Three spin-½ fermions in a double well, in one dimension

Three spin-½ fermions (ħ = m = 1) move in the continuum on the whole line, in the potential v(x) = −5 exp(−(x + 1.25)²/0.5625) − 5 exp(−(x − 1.25)²/0.5625). They have the softened dipolar repulsion w(r) = 0.5/(r² + 0.5625)^(3/2). E is the lowest doublet, and E′ the lowest quartet.

Bounds, including those on v, orbital energies and Onsager's cost, are rounded outwards (lower ones down, upper ones up). Gaps come from the printed numbers.

Cutting the line at ±9 with Neumann conditions can only lower E, and v ≥ −0.001 outside. With one, two or three particles out there, their repulsion dropped and the rest bounded as below, the energy is at least −6.436 − 0.001 = −6.437, −3.277 − 2 × 0.001 = −3.279 or −3 × 0.001 = −0.003. So a lower bound for |x| < 9 holds on the whole line, up to −6.437.

Inside the cuts, orbitals 1 to 7 have energies of at least −3.277, −3.188, −0.763, −0.249, 0.024, 0.033, 0.214. Dropping w gives E ≥ −2 × 3.277 − 3.188 = −9.742.

Onsager: w is positive definite, so the three particles with countercharges 1.1 and 1.1 at −1.25 and 1.25 have energy ≥ 0, self-terms included. In place of their repulsion, v gains 1.1w(|x + 1.25|) + 1.1w(|x − 1.25|), at a cost of ½(3 + 1.1² + 1.1²)w(0) + 1.21w(2.5) ≤ 3.246. The new levels inside the cuts give E ≥ −2 × 2.285 − 2.164 − 3.246 = −9.980, worse than dropping w.

A preliminary trial state gives E ≤ −8.91. Bazley's inequality w ≥ P[P(w + c)⁻¹P]⁻¹P − c holds for any projection P and shift c > 0. If P keeps the orbital products with energy under the cutoff −8.91 + 3c, all others stay at or above −8.91, and a finite matrix gives the bound. Projected singly, the pairs in the orbitals (1,1,2), even or odd under exchange, would trade means for harmonic means:
pair | number | ⟨w⟩ | 1/⟨1/(w + 0.5)⟩ − 0.5
(1,1) even | 1 | 0.398 | 0.235
(1,2) odd | 1.5 | 0.403 − 0.362 ≈ 0.041 | 0.038
(1,2) even | 0.5 | 0.403 + 0.362 ≈ 0.765 | 0.657
First order is about −9.742 + 0.398 + 1.5 × 0.041 + 0.5 × 0.765 ≈ −8.900. The cutoff −7.41 keeps two doublets and gives −9.008. The best trial state's main configurations in the first eight orbitals have these uncertified weights.
orbitals | energy | in that matrix's lowest state | in the best trial state (hard-wall orbitals)
(1,1,2) | −2 × 3.277 − 3.188 = −9.742 | 1.0000 | 0.9957
(1,2,3) | −3.277 − 3.188 − 0.763 = −7.228 | left out | 0.0005
(2,3,3) | −3.188 − 2 × 0.763 = −4.714 | left out | 0.0004
(1,1,4) | −2 × 3.277 − 0.249 = −6.803 | left out | 0.0004
(1,2,7) | −3.277 − 3.188 + 0.214 = −6.251 | left out | 0.0004
all others | – | under 0.0005 | 0.0026

Rayleigh–Ritz with walls at ±9 gives upper bounds, and gaps are relative to w's effect, 0.825.
c | cutoff | Neumann states | lower | upper | gap | time
0.5 | −7.41 | 2 | −9.01 | −8.89 | 15% | 20 ms
0.7 | −6.81 | 6 | −8.988 | −8.900 | 11% | 20 ms
1.5 | −4.41 | 51 | −8.945 | −8.910 | 4.2% | 40 ms
2 | −2.91 | 136 | −8.933 | −8.915 | 2.2% | 50 ms
3 | 0.09 | 508 | −8.9240 | −8.9172 | 0.82% | 0.14 s
So −8.9240 ≤ E ≤ −8.9172. The trial state has ⟨Σw⟩ ≈ 0.804 and largest natural occupations 1.996, 1.000, 0.002, 0.001, with 1.50 and 1.50 particles nearest to x = −1.25 and 1.25.

The same method encloses the other state.
state | bound without w (inside the cuts) | main orbitals and weight | lower | upper | minus E
lowest quartet | −7.228 | (1,2,3), 99% | −6.8162 | −6.8151 | [2.1010, 2.1089]

Other repulsions give:
w | E | E′ − E
0.05/(r² + 0.5625)^(3/2) | [−9.65689, −9.65677] | [2.47200, 2.47220]
0.125/(r² + 0.5625)^(3/2) | [−9.53202, −9.53140] | [2.40980, 2.41079]
0.25/(r² + 0.5625)^(3/2) | [−9.3264, −9.3242] | [2.3060, 2.3095]
0.75/(r² + 0.5625)^(3/2) | [−8.533, −8.521] | [1.8918, 1.9113]